Bose–Bose mixture on the star lattice at filling 1/2 + 1/2

Each site of the infinite star lattice (the 3.12.12 tiling, whose triangles are joined by link bonds) holds any number of bosons a and b, with n = n_a + n_b. A site has 2 triangle bonds and 1 link bond.
H = −Σ_triangle K_ij − 0.1 Σ_link K_ij + Σ u_i, with K_ij = a_i†a_j + b_i†b_j + h.c. and u = n_a(n_a − 1) + n_b(n_b − 1) + 3n_a n_b.
Bound e, the lowest energy per site at mean density ⟨n_a⟩ = 1/2 and ⟨n_b⟩ = 1/2.

Bounds and percentage ranges are rounded outwards (lower ends down, upper ends up). Gaps and other percentages come from the printed numbers.

Anderson's bound writes H as a sum of overlapping cluster Hamiltonians h, each at least its lowest level. A chemical potential handles the density: replacing u by v = u + 0.3n shifts e by 0.3. Each h conserves N = Σ n, so small N can be diagonalized (levels at or near the minimum are rounded down, to certified floors). For the tail of large N, h is bounded by a sum of one-site floors, since ±K_ij ≤ n_i + n_j, and minimizing over the composition gives u ≥ n² − n.
A triangle bond has h = −K₁₂ + (10/21)(v₁ + v₂). On |a, b⟩, |ab, 0⟩ (symmetrized) it is [2/7, −2; −2, 12/7]. For N = 0…4 the lowest levels, with their (N_a, N_b), are 0, −0.857 (1, 0), −1.2941 (2, 0), −1.277 (3, 0), −0.799 (4, 0). For whole n the floor is (10/21)n² − (4/3)n ≥ n − 58/21 on each end, so h ≥ N − 116/21, which is at least −0.5239 from N = 5 on.
A link bond has 0.1 times the h of a triangle bond.
So e ≥ −0.3 − 1.2941 + 1/2 × (−0.1295) ≥ −1.659.

Trial states bound e from above. The best Gutzwiller product of one-site states that was found without phase separation has probabilities P(0), P(1), … ≈ 0.262, 0.507, 0.202, 0.027, 0.002, <0.001, … with |⟨a⟩| = 0.17 and |⟨b⟩| = 0.95 on 3 of 6 sites, and 0.262, 0.507, 0.202, 0.027, 0.002, <0.001, … with |⟨a⟩| = 0.95 and |⟨b⟩| = 0.17 on 3 of 6 sites. From its unrounded amplitudes, on-site energy 0.6032 and hopping −1.8725 give e ≤ −1.269. Products of clusters of 2 sites, holding 1/3 of the triangle bonds and 1/3 of the link bonds, give −1.287. Separating the species, each at density 1, in a cluster product, gives 1/2 × (−1.467) + 1/2 × (−1.467), or e ≤ −1.467.

In the table, a cluster's bonds first have equal weights within a class, each with its share of its ends. Then each u, n_a, n_b and bond gets its own weight. The chemical potential is optimized for every entry. Sectors up to the listed N (lower for a row's smaller clusters) are certified one by one, on symmetric states, which hold the lowest level by Perron–Frobenius. A star is all the bonds at one site. A star's rim is the bonds among its tips. An asterisk means that the tail's floor is reached, so a higher N could do better. Gaps from the reweighted bounds to −1.467 are relative to T = 1.97, the size of the hopping energy in the phase-separated state.
clusters | sites | N ≤ | states in the largest sector | e ≥ (equal) | e ≥ (reweighted) | gap | seconds
bonds | 2, 2 | 18 | 50 | −1.659 | −1.659 | 9.7% | 2
pairs of adjacent bonds of one class + link bonds | 3, 2 | 8 | 117 | −1.554 | −1.548 | 4.1% | 0.8
triangles + link bonds | 3, 2 | 8 | 42 | −1.549 | −1.548 | 4.1% | 0.4
stars | 4 | 16 | 13925 | −1.511 | −1.504* | 1.9% | 73
stars with their rims | 4 | 16 | 13925 | −1.507 | −1.502* | 1.8% | 82

For the stars with their rims, leaving the weights of n, of u or of the bonds unoptimized gives −1.502, −1.507 or −1.502. With all weights free, also making equivalent sites agree on every P(n) up to n = 4 gives −1.500. Thus −1.500 ≤ e ≤ −1.467, and the Gutzwiller bound is too high by 10% to 12% of T.

With the hopping scaled by s, using reweighted triangles + link bonds:
s | e ≥ | Gutzwiller e ≤
1/4 | −0.170 | −0.042
1/2 | −0.577 | −0.382
3/4 | −1.051 | −0.810
5/4 | −2.054 | −1.743
3/2 | −2.566 | −2.228
2 | −3.598 | −3.215
As e is concave in s, the true hopping energy at s = 1 is at least (−3.598 + 1.467)/1 = −2.131 and at most (−1.467 + 0.577)/0.5 = −1.78.